The quadrupole polarizability of a harmonic well with a repulsive 1/r² core, in two dimensions

One particle moves in the 2D continuum with H = −½∇² + V and V = 1/(2r²) + r²/2. The positive function ψ = r exp(−r²/2) solves Hψ = Eψ with E = 2, and so is the ground state. For W = r² cos 2φ, bound α = 2⟨Wψ|(H − E)⁻¹|Wψ⟩/⟨ψ|ψ⟩ from both sides, using only averages in ψ. Bounds are rounded outwards. Widths are taken from the printed bounds; other table entries, intermediate steps and diagnostics use unrounded values.

As an exception, percentages come from the printed numbers.

The density ψ² has ⟨r²⟩ = 2, ⟨r⁴⟩ = 6 and ⟨r⁶⟩ = 24. With u = rψ′/ψ, ⟨u²r²⟩ = 14, ⟨u²r⁴⟩ = 78 and ⟨u²r⁶⟩ = 504, and by parts ⟨2urᵏ⟩ = −(k + 2)⟨rᵏ⟩. The angular factor Y = cos 2φ has mean square 1/2, and −r²∇²Y = 4Y.

For a trial response Fψ, the energy above E is ½⟨|∇F|²⟩, so Hylleraas's principle reads α ≥ ⟨4FW − |∇F|²⟩. With F = f(r)Y this is (1/2)⟨4fr² − f′² − 4f²/r²⟩. The best multiple of r² gives Kirkwood's α ≥ (1/2)×12²/16 = 9/2 = 4.5. Adding r⁴ gives the matrix [16, 72; 72, 480] and source v = (12, 48), so f = 12r²/13 − r⁴/26 and α ≥ (1/2)×(120/13) = 60/13 ≈ 4.6153.

From above, take any flow J that carries the induced charge, −∇·(ψ²J) = 2ψ²W. Then ⟨4FW − |∇F|²⟩ = ⟨|J|² − |J − ∇F|²⟩, so α ≤ ⟨|J|²⟩ (Thomson's principle), with no need for a gap. For J = aY r̂ + br∇Y, any a(r) fixes 4b = 2r³ + ra′ + (1 + 2u)a, and α ≤ (1/2)⟨a² + 4b²⟩. A purely angular flow gives α ≤ (1/2)⟨r⁶⟩ = 12. For a = cr, the bound is (1/8)[96 − 2×48c + Bc²], with B = 4×14 − 8×2 = 40. At c = 6/5 it is α ≤ 24/5 = 4.8. Two terms have B = [40, 168; 168, 960] and the source 4v, so a = 72r/53 − 2r³/53 and α ≤ 252/53 ≈ 4.7548.

With n terms on each side (powers 2, 4, 6, 8, … in f, and one lower in a):
n | ms | α ≥ | α ≤ | width/α
1 | 1 | 4.50 | 4.80 | 6.4%
2 | 2 | 4.61 | 4.76 | 3.2%
3 | 5 | 4.658 | 4.738 | 1.7%
4 | 8 | 4.679 | 4.730 | 1.1%
6 | 17 | 4.697 | 4.723 | 0.55%
8 | 33 | 4.705 | 4.720 | 0.32%
12 | 72 | 4.7109 | 4.7178 | 0.15%

Before rounding, the width is exactly ⟨|J − ∇F|²⟩. Kirkwood's value, 9/2, is 4.5% too low. Read backwards with the last row, Unsöld's α ≤ 2⟨W²⟩/Δ limits the gap Δ from E to this channel's spectrum to at most 1.274.